Delsarte–Yudin bounds for 108 particles on the sphere S⁷ with the logarithmic repulsion −ln r

N = 108 classical particles lie on the unit sphere in ℝ⁸, and r is the chord between two. The energy E sums −ln r over all 5778 pairs, and E₀ is its minimum.

Bounds are rounded outwards (lower ones down, upper ones up). Gaps come from the printed bounds.

With t = x·y = 1 − r²/2, a pair has f(t) = −½ ln(2 − 2t). The zonal polynomials of S⁷ are P₁ = t, P₂ = (8t² − 1)/7, P₃ = (10t³ − 3t)/7, P₄ = (40t⁴ − 20t² + 1)/21, P₅ = (56t⁵ − 40t³ + 5t)/21, P₆ = (896t⁶ − 840t⁴ + 180t² − 5)/231, … By the addition theorem, each structure factor S_k = 1 + (1/54) Σ_pairs P_k(t) is a sum of squares. For h = Σ c_k P_k,
E = 5832 c₀ − 54 h(1) + Σ_pairs (f − h) + 54 Σ_(k≥1) c_k S_k,
so E₀ ≥ 5832 c₀ − 54 h(1) if h ≤ f and c₁, c₂, … ≥ 0.

Where should h touch f? The uniform moments are ⟨t^j⟩ = 0, 1/8, 0, 3/80, 0, 1/64, … If S₁ to S_m vanished, a particle's 107 partners would have Σ t^j = 108⟨t^j⟩ − 1 = −1, 25/2, −1, 61/20, −1, 11/16, … up to j = m. Rule m, the Gauss or Radau quadrature for these sums, puts w partners at each root t of a polynomial. As f's derivatives are nonnegative, its Hermite interpolant there is an h ≤ f. Each has c_k ≥ 0, and proves E₀ ≥ 54 Σ w f. The last column is the rule's own 1 + Σ w P_(m+1)(t), which no real configuration can make negative. All entries are calculated from the unrounded t and w.
m | polynomial | t (w) | f(t) | lower bound | S_(m+1)
1 | 107t + 1 | −0.009 (107) | −0.3512 | −2030 | −14
2 | (t + 1)(212t − 23) | −1 (11.37), 0.108 (95.63) | −0.6931, −0.2892 | −1918.9 | −15
3 | 198t² + 14t − 23 | −0.378 (49.44), 0.307 (57.56) | −0.5069, −0.1630 | −1859.90 | −2.9
4 | (t + 1)(230t² − 18t − 23) | −1 (1.92), −0.280 (57.55), 0.358 (47.53) | −0.6931, −0.4698, −0.1252 | −1853.14 | −2.0
5 | 160t³ + 70t² − 34t − 7 | −0.659 (10.93), −0.170 (55.96), 0.391 (40.11) | −0.5997, −0.4249, −0.09836 | −1850.995 | 1.4
At m = 6, the rule has a root outside (−1, 1). Rule 5 has S₇ = 2.7, S₈ = 0.64, S₉ = −0.13, S₁₀ = 1.3, S₁₁ = 1.4.

For an explicit h of degree 5, round the nodes to −0.7, −0.7, −0.2, −0.2, 0.4, 0.4 (doubled where h is tangent). Calculated unrounded and shown to 7 decimals, f's divided differences are
order 0: −0.6118877, −0.6118877, −0.4377344, −0.4377344, −0.0911608, −0.0911608
order 1: 0.2941176, 0.3483067, 0.4166667, 0.5776227, 0.8333333
order 2: 0.1083781, 0.1367199, 0.26826, 0.4261845
order 3: 0.0566837, 0.1195818, 0.2632075
order 4: 0.0571801, 0.1305688
order 5: 0.066717
h = −0.6118877 + 0.2941176(t + 0.7) + 0.1083781(t + 0.7)² + 0.0566837(t + 0.7)²(t + 0.2) + 0.0571801(t + 0.7)²(t + 0.2)² + 0.066717(t + 0.7)²(t + 0.2)²(t − 0.4)
= −0.3467474 + 0.4984854t + 0.2491224t² + 0.1842932t³ + 0.1505839t⁴ + 0.066717t⁵
= −0.3099602 + 0.562113 P₁ + 0.2838626 P₂ + 0.1623637 P₃ + 0.0790565 P₄ + 0.0250189 P₅.
Here f − h = (t + 0.7)²(t + 0.2)²(t − 0.4)² f⁽⁶⁾(ξ)/720 ≥ 0, h(1) = 0.80245 and E₀ ≥ −1851.03.

Rule 5 violates S₉ ≥ 0. Linear programs go further, with h ≤ f proved in interval arithmetic.
degree | k > 5 held at S_k ≈ 0 | nearest shells t (w) with w ≥ 0.01, uncertified | lower bound | next S_k ≤ −0.002 (k ≤ 20) | seconds
9 | 9 | −0.368 (6.27), −0.154 (51.53), 0.393 (39.75) | −1850.961 | – | 0.06

The best of 367 numerical descents has, numerically, 19 kinds of site, with t from −1 to 0.626. Its verified energy gives −1850.961 ≤ E₀ ≤ −1850.335. Random positions average −1781.55, so the correlation energy (the amount that the upper bound saves) is 68.79. Relative to the correlation energy, the gap is 261% at degree 1, 100% at 2, 14% at 3, 4.1% at 4, 0.96% at 5 and 0.91% at 9.

Of the remaining gap of 0.626, Σ (f − h) supplies 40.8% (all shares are uncertified, and from unrounded values). Here the trial's pairs are assigned to the relaxed optimum's nearest shell in t:
r | partners, relaxed | partners, trial | share of gap
1.102 | 39.8 | 39.24 | 27.5%
1.519 | 51.5 | 50.46 | 2.7%
1.654 | 6.27 | 7.48 | under 0.1%
1.830 | 9.45 | 9.81 | 10.6%
The S_k supply 59.2%. Forbidding P_k at degree 9 adds the last column to the relative gap. A 0 means zero within the solvers' tolerance.
k | c_k | relaxed S_k | trial S_k | share of gap | loss
1 | 0.562 | 0 | 0 | 0% | 1900%
2 | 0.285 | 0 | 0.00026 | 0.6% | 240%
3 | 0.164 | 0 | 0.0019 | 2.7% | 84%
4 | 0.0812 | 0 | 0.043 | 29.9% | 12%
5 | 0.0288 | 0 | 0.062 | 15.3% | 2.8%
6 | 0 | 1.4 | 1.6 | 0% | 0
7 | 0 | 2.6 | 2.1 | 0% | 0
8 | 0 | 0.65 | 0.80 | 0% | 0
9 | 0.00492 | 0 | 0.25 | 10.7% | 0.049%

No slack term can exceed the gap, so a ground state has every r ≥ 0.25 (by interval bounds on the last f − h; the trial's least is 0.865) and S₁ ≤ 0.626/(54c₁) ≤ 0.021, or |Σx| ≤ 1.6.